An electron in a layer with image forces and an electric field: hypervirial bounds

In effective atomic units, H = −½ d²/dz² + 0.25/z + 5z acts in the 1D continuum region 0 < z < 1, with ψ = 0 on both walls. The 1/z term is the repulsion from an image charge. The electric force is 5, towards the left wall. Use moments of the density to locate E, the second level, and its force on the wall at z = R = 1, meaning −∂E/∂R at fixed potential.

Bounds, including intermediate ones, are rounded outwards (lower ones down, upper ones up). Gaps come from the printed numbers.

With z = x and e = 2E, u = ψ obeys −u″ + Qu = eu, where Q = (1/2)/x + 10x. Let ∫u² dx = 1 and w = u′(1)². For g(0) = 0, the commutator with g∂ + ∂g gives ⟨Dg⟩ = g(1)w, where Dg = ½g‴ + 2(e − Q)g′ − Q′g. So
  g = x: w = 2e − ½⟨1/x⟩ − 30⟨x⟩
  g = x²: w = 4e⟨x⟩ − 3/2 − 50⟨x²⟩
  g = x³: w = 6e⟨x²⟩ + 3 − (5/2)⟨x⟩ − 70⟨x³⟩
  g = x⁴: w = 8e⟨x³⟩ + 12⟨x⟩ − (7/2)⟨x²⟩ − 90⟨x⁴⟩
  g = x⁵: w = 10e⟨x⁴⟩ + 30⟨x²⟩ − (9/2)⟨x³⟩ − 110⟨x⁵⟩
  g = x⁶: w = 12e⟨x⁵⟩ + 60⟨x³⟩ − (11/2)⟨x⁴⟩ − 130⟨x⁶⟩
  g = x⁷: w = 14e⟨x⁶⟩ + 105⟨x⁴⟩ − (13/2)⟨x⁵⟩ − 150⟨x⁷⟩
  g = x⁸: w = 16e⟨x⁷⟩ + 168⟨x⁵⟩ − (15/2)⟨x⁶⟩ − 170⟨x⁸⟩
If Dg > 0 inside and g(1) ≤ 0, the two sides have opposite signs, so no level has that e. Dg is linear in e, so checking two energies excludes all between. The windows below are placed knowing the levels, from local-energy bounds.

g = −x − 15x² + 13x³ + 228x⁴ − 588x⁵ + 518x⁶ − 155x⁷ has g(1) = 0 and
  x·Dg = e(−2x − 60x² + 78x³ + 1824x⁴ − 5880x⁵ + 6216x⁶ − 2170x⁷) + 1/2 + (123/2)x + (5467/2)x² − 17688x³ + 32816x⁴ − 39644x⁵ + (131375/2)x⁶ − 67340x⁷ + 23250x⁸.
At e = 24 that is 1/2 + (27/2)x + (2587/2)x² − 15816x³ + 76592x⁴ − 180764x⁵ + (429743/2)x⁶ − 119420x⁷ + 23250x⁸, which stays above 0.49 on 0 < x < 1, coming closest near x = 0.
At e = 30 that is 1/2 + (3/2)x + (1867/2)x² − 15348x³ + 87536x⁴ − 216044x⁵ + (504335/2)x⁶ − 132440x⁷ + 23250x⁸, which stays above 0.32 on 0 < x < 1, coming closest near x = 0.17.
This excludes 24 ≤ e ≤ 30.

g = −x − 35x² + 2x³ + 957x⁴ − 3127x⁵ + 4143x⁶ − 2531x⁷ + 592x⁸ has g(1) = 0 and
  x·Dg = e(−2x − 140x² + 12x³ + 7656x⁴ − 31270x⁵ + 49716x⁶ − 35434x⁷ + 9472x⁸) + 1/2 + (117/2)x + 11509x² − (190819/2)x³ + (525023/2)x⁴ − (749343/2)x⁵ + (919755/2)x⁶ − 543030x⁷ + 379650x⁸ − 100640x⁹.
At e = 33 that is 1/2 − (15/2)x + 6889x² − (190027/2)x³ + (1030319/2)x⁴ − (2813163/2)x⁵ + (4201011/2)x⁶ − 1712352x⁷ + 692226x⁸ − 100640x⁹, which stays above 0.49 on 0 < x < 1, coming closest near x = 0.001.
At e = 35 that is 1/2 − (23/2)x + 6609x² − (189979/2)x³ + (1060943/2)x⁴ − (2938243/2)x⁵ + (4399875/2)x⁶ − 1783220x⁷ + 711170x⁸ − 100640x⁹, which stays above 0.49 on 0 < x < 1, coming closest near x = 0.001.
This excludes 33 ≤ e ≤ 35.

Local-energy bounds show that the second level is the only one between e = 35 and 71, with the next Δ ≈ 49.5 higher. For each degree of g, linear programs extend chains of excluded windows inwards from those two values until the steps become small, each aimed part of the way to the known level and checked exactly. On what is left, any g with g(1) = 1 puts w between the extremes of Dg.
degree | new windows | e ≥ | e ≤ | gap/Δ | w ≥ | w ≤ | seconds
4 | 0 | 35 | 71 | 0.73 | – | – | 0.04
6 | 0 | 35 | 71 | 0.73 | – | – | 0.06
8 | 1 | 35 | 71 | 0.73 | – | – | 0.09
10 | 5 | 41 | 71 | 0.61 | – | – | 0.2
12 | 19 | 44.3 | 46.5 | 0.044 | 70.2 | 76.2 | 0.7
14 | 14 | 45.13 | 46.08 | 0.019 | 72.6 | 75.5 | 0.6
16 | 11 | 45.43 | 46.07 | 0.013 | 73.6 | 75.5 | 0.7
The best of these give 22.71 ≤ E ≤ 23.04, and the force w/(2R³) = w/2 lies between 36.80 and 37.75.

The eigenfunction has e ≈ 46.06, ⟨1/x⟩ ≈ 3.079, ⟨x⟩ ≈ 0.5059 and ⟨x²⟩ ≈ 0.3260 (uncertified), so the first relation reads w ≈ 92.12 − 1.54 − 15.18 ≈ 75.4.